Bound states of a network with seven attractive vertices and three leads

The wires are AB, AC, CD, CE, CF, EG, HI, HJ, HK of length 1; BF, DJ, FG, GH of length 2. Half-infinite leads start at F, H and I. A continuous ψ has the energy ∫ψ′² + Σαψ(vertex)², with α = −2 at A, B, D, E, H, I and J; α = 0 at C, F, G and K. Count the levels λ = −κ² below the continuum, and bound them.

Bounds on λ and κ are rounded outwards (lower ones down, upper ones up), and for the supersolution κ coth κℓ is rounded down and κ/sinh κℓ up. Percentages and factors come from the printed bounds, and are rounded up.

For given vertex values, named after the vertices, the least energy is approached with ψ linear on the wires and nearly constant on the leads:

−B²/2 + 4C² − D²/2 + 2F² + 2G² + 3H²/2 − I² − J²/2 + K² − 2AB − 2AC − BF − 2CD − 2CE − 2CF − DJ − 2EG − FG − GH − 2HI − 2HJ − 2HK
= −(I + H)² + (K − H)² − (1/2)(B + 2A + F)² + 2(A − C/2 + F/2)² − (1/2)(D + 2C + J)² + 2(F − C/4 − G/4)² + (3/2)(H − G/3 − 2J/3)² − (2/3)(J − 3C/2 + G/2)² + (55/8)(C − 8E/55 − G/11)² − (8/55)(E + 15G/2)² + 10G².

With five negative squares, there are exactly five negative levels.

Cutting every wire at its midpoint lowers all levels, and forcing ψ = 0 at a vertex's neighbours raises the lowest. Either way, each attractive vertex is left at the centre of a star, whose κ solves one equation.

vertex | cut star | pinned star
A, E | κ[2 tanh(κ/2)] = 2, κ ≤ 1.544 | unbound: Σ1/ℓ = 2 ≥ 2
B, D, J | κ[tanh(κ/2) + tanh(κ)] = 2, κ ≤ 1.362 | κ[coth(κ) + coth(2κ)] = 2, κ ≥ 0.742
H | κ[1 + 3 tanh(κ/2) + tanh(κ)] = 2, κ ≤ 0.743 | unbound: Σ1/ℓ = 7/2 ≥ 2
I | κ[1 + tanh(κ/2)] = 2, κ ≤ 1.279 | κ[1 + coth(κ)] = 2, κ ≥ 0.796

So −2.39 ≤ λ₁ ≤ −0.633.

For given vertex values, the least energy plus κ²∫ψ² is a quadratic form. Its matrix Q has the diagonal α + κ×(leads) + Σκ coth κℓ and the off-diagonals −κ/sinh κℓ. At κ = 1.27, (κ coth κℓ, κ/sinh κℓ) is (1.487, 0.775) for ℓ = 1; (1.285, 0.202) for ℓ = 2. Rounded down and applied to (48, 50, 10, 12, 11, 4, 3, 2, 3, 6, 2), Q gives

A: 0.974×48 − 0.775×(50 + 10) = 0.252
B: 0.772×50 − 0.775×48 − 0.202×4 = 0.592
C: 5.948×10 − 0.775×(48 + 12 + 11 + 4) = 1.355
D: 0.772×12 − 0.775×10 − 0.202×6 = 0.302
E: 0.974×11 − 0.775×(10 + 3) = 0.639
F: 5.327×4 − 0.202×(50 + 3) − 0.775×10 = 2.852
G: 4.057×3 − 0.775×11 − 0.202×(4 + 2) = 2.434
H: 5.016×2 − 0.202×3 − 0.775×(3 + 6 + 2) = 0.901
I: 0.757×3 − 0.775×2 = 0.721
J: 0.772×6 − 0.202×12 − 0.775×2 = 0.658
K: 1.487×2 − 0.775×2 = 1.424

Such a positive vector with no negative row (a supersolution) makes Q positive semidefinite, so λ₁ ≥ −1.6129. In general Q has one negative pivot for each level below −κ². Take the pivots from A to K.

At κ = 1.261 they are 0.962, 0.131, 2.30, 0.496, 0.560, 1.46, 1.49, 4.95, 0.620, 0.138, 1.15, and at 1.26 the negative one is G's −0.052, so −1.5902 ≤ λ₁ ≤ −1.5876.
At κ = 1.089 they are 0.734, −0.446, 6.48, 0.379, 0.600, 4.81, 2.44, 4.28, 0.297, 0.056, 0.023, and at 1.088 the negative ones are B's −0.45 and K's −0.078, so −1.1860 ≤ λ₂ ≤ −1.1837.
At κ = 0.937 they are 0.554, −1.10, 5.43, 0.120, 0.256, 4.04, 0.104, 2.92, −0.044, 16.2, 0.053, and at 0.936 the negative ones are B's −1.1, I's −0.19 and K's −0.076, so −0.8780 ≤ λ₃ ≤ −0.8760.
At κ = 0.813 they are 0.422, −1.82, 4.94, −0.074, 0.621, 3.89, 1.66, 3.26, −0.223, 0.0091, 1.19, and at 0.812 the negative ones are B's −1.8, D's −0.075, I's −0.23 and J's −0.00037, so −0.6610 ≤ λ₄ ≤ −0.6593.
At κ = 0.528 they are 0.182, −5.23, 4.14, −0.456, 0.069, 2.90, −11.5, 2.49, −0.747, 0.050, 0.040, and at 0.527 the negative ones are B's −5.3, D's −0.46, G's −12, I's −0.75 and K's −0.013, so −0.2788 ≤ λ₅ ≤ −0.2777.

Against those upper bounds, κ² of the deepest cut stars overstates the binding energies by at most 51%, a factor of 2.1, a factor of 2.2, a factor of 2.9 and a factor of 6.7, and the supersolution, with κ set just above the numerical ground state's, overstates the first by at most 1.6%.

With R the inverse of the zero-energy form's matrix, changing one α by −1/Rᵥᵥ makes that form singular, and a level passes through zero.

vertex | α | Rᵥᵥ | the count becomes
A | −2 | 13/20 | 6 for α < −46/13 ≈ −3.54
B | −2 | 1/10 | 6 for α < −12
C | 0 | 1/10 | 6 for α < −10
D | −2 | −19/10 | 4 for α ≥ −28/19 ≈ −1.47
E | −2 | −5/4 | 4 for α ≥ −6/5
F | 0 | 1/2 | 6 for α < −2
G | 0 | 1/10 | 6 for α < −10
H | −2 | 1/10 | 6 for α < −12
I | −2 | −9/10 | 4 for α ≥ −8/9 ≈ −0.889
J | −2 | −11/10 | 4 for α ≥ −12/11 ≈ −1.09
K | 0 | 11/10 | 6 for α < −10/11 ≈ −0.909